Testing the largest local energy for a well with exponential walls

(a) A particle on the line has H = −d²/dx² + V with V = (1/4)e^(−2x) + 2e^(2x) (ħ²/2m = 1). E₀ is its lowest energy. Put y = e^(−x) > 0, so that y′ = −y and V = y²/4 + 2/y². Let φ > 0 have −φ′/φ = W, where W = 3y/2 + 2 − 2/y. Prove or refute the claim E₀ ≤ sup Hφ/φ.
(b) As in (a), with V = e^(−2x) + 2e^(2x) (which becomes y² + 2/y²) and W = −2y + 3 − 2/y.
(c) As in (a), with V = 9e^(−2x) + 2e^(2x) (which becomes 9y² + 2/y²) and W = 4y − 3 − 2/y.

Bounds are rounded outwards (lower ones down, upper ones up). Gaps and percentages come from the rounded numbers as printed.

(a) The local energy is U = Hφ/φ = V + W′ − W². Here
  W′ = −3y/2 − 2/y and W² = 9y²/4 + 6y − 2 − 8/y + 4/y²
  U = −2y² − 15y/2 + 2 + 6/y − 2/y²
  y²(71/40 − U) = 2y⁴ + 15y³/2 − 9y²/40 − 6y + 2 = (y − 1/2)²(2y² + 19y/2 + 19/8) + (32/5)(y − 15/32)² ≥ 0
so sup U ≤ 71/40 < 1.78. That would bound E₀ if φ were a trial state, but it is not normalizable.

The other half of Barta's inequality, E₀ ≥ inf U, holds for any other W too, and needs no decay. With W = by + a/y, U = (1/4 − b²)y² − by − 2ab + a/y + (2 − a²)/y², and inf U is largest near a = 1.41 and b = −0.500. For W = 4/(3y) − y/2,
  W′ = y/2 + 4/(3y) and W² = y²/4 − 4/3 + 16/(9y²)
  U = y/2 + 4/3 + 4/(3y) + 2/(9y²)
  y²(U − 179/60) = y³/2 − 33y²/20 + 4y/3 + 2/9 = (y − 5/3)²(y/2 + 1/60) + 19/108 ≥ 0
so E₀ ≥ 179/60 > 2.98. That exceeds 71/40, so the claim is false.

Upper bound. Take ψ = χ = y² e^(−y), so that ψ′/χ = y − 2. Averaging over the normalized χ², ⟨yⁿ⁺¹⟩/⟨yⁿ⟩ = (n + 4)/2, so ⟨1/y²⟩ = 2/3, ⟨y⟩ = 2 and ⟨y²⟩ = 5. Then
  kinetic = ⟨y² − 4y + 4⟩ = 5 − 8 + 4 = 1
  potential = ⟨y²/4 + 2/y²⟩ = 5/4 + 4/3 = 31/12
and E₀ ≤ 1 + 31/12 = 43/12 < 3.59.

So 2.98 ≤ E₀ ≤ 3.59, a gap of 32% of the zero-point energy (1.90). Numerically (uncertified) E₀ ≈ 3.319. On the same scale the lower bound misses it by 18%, and the upper by 14%.

(b) Here
  W′ = 2y − 2/y and W² = 4y² − 12y + 17 − 12/y + 4/y²
  U = −3y² + 14y − 17 + 10/y − 2/y²
  y²(7/2 − U) = 3y⁴ − 14y³ + 41y²/2 − 10y + 2 = (y − 2)²[2(y − 1/2)² + y²] ≥ 0
so sup U ≤ 7/2 = 3.5. That would bound E₀ if φ were a trial state, but it is not normalizable.

With W = by + a/y, U = (1 − b²)y² − by − 2ab + a/y + (2 − a²)/y², and inf U is largest near a = 1.41 and b = −1.00. For W = 4/(3y) − y,
  W′ = y + 4/(3y) and W² = y² − 8/3 + 16/(9y²)
  U = y + 8/3 + 4/(3y) + 2/(9y²)
  y²(U − 51/10) = y³ − 73y²/30 + 4y/3 + 2/9 = y(y − 4/3)² + (2/9)(y − 1)² + y²/90 ≥ 0
so E₀ ≥ 51/10 = 5.1. That exceeds 7/2, so the claim is false.

Upper bound. Take ψ = χ = y^(7/2) e^(−5y/2), so that ψ′/χ = 5y/2 − 7/2. Averaging over the normalized χ², ⟨yⁿ⁺¹⟩/⟨yⁿ⟩ = (n + 7)/5, so ⟨1/y²⟩ = 5/6, ⟨y⟩ = 7/5 and ⟨y²⟩ = 56/25. Then
  kinetic = ⟨25y²/4 − 35y/2 + 49/4⟩ = 14 − 49/2 + 49/4 = 7/4
  potential = ⟨y² + 2/y²⟩ = 56/25 + 5/3 = 293/75
and E₀ ≤ 7/4 + 293/75 = 1697/300 < 5.66.

So 5.10 ≤ E₀ ≤ 5.66, a gap of 21% of the zero-point energy (2.61). Numerically (uncertified) E₀ ≈ 5.436. On the same scale the lower bound misses it by 13%, and the upper by 8.6%.

(c) Here
  W′ = −4y − 2/y and W² = 16y² − 24y − 7 + 12/y + 4/y²
  U = −7y² + 20y + 7 − 14/y − 2/y²
  y²(12 − U) = 7y⁴ − 20y³ + 5y² + 14y + 2 = y(y − 9/5)²(7y + 26/5) + (26/25)(y − 89/65)² + 408/8125 ≥ 0
so sup U ≤ 12. That would bound E₀ if φ were a trial state, but it is not normalizable.

With W = by + a/y, U = (9 − b²)y² − by − 2ab + a/y + (2 − a²)/y², and inf U is largest near a = 1.41 and b = −3.00. For W = 7/(5y) − 3y,
  W′ = 3y + 7/(5y) and W² = 9y² − 42/5 + 49/(25y²)
  U = 3y + 42/5 + 7/(5y) + 1/(25y²)
  y²(U − 251/20) = 3y³ − 83y²/20 + 7y/5 + 1/25 = (y − 7/10)²(3y + 1/20) + 31/2000 ≥ 0
so E₀ ≥ 251/20 = 12.55. That exceeds 12, so the claim is false.

Upper bound. Take ψ = χ = y⁵ e^(−7y), so that ψ′/χ = 7y − 5. Averaging over the normalized χ², ⟨yⁿ⁺¹⟩/⟨yⁿ⟩ = (n + 10)/14, so ⟨1/y²⟩ = 49/18, ⟨y⟩ = 5/7 and ⟨y²⟩ = 55/98. Then
  kinetic = ⟨49y² − 70y + 25⟩ = 55/2 − 50 + 25 = 5/2
  potential = ⟨9y² + 2/y²⟩ = 495/98 + 49/9 = 9257/882
and E₀ ≤ 5/2 + 9257/882 = 5731/441 < 13.00.

So 12.55 ≤ E₀ ≤ 13.00, a gap of 10% of the zero-point energy (4.36). Numerically (uncertified) E₀ ≈ 12.842. On the same scale the lower bound misses it by 6.7%, and the upper by 3.6%.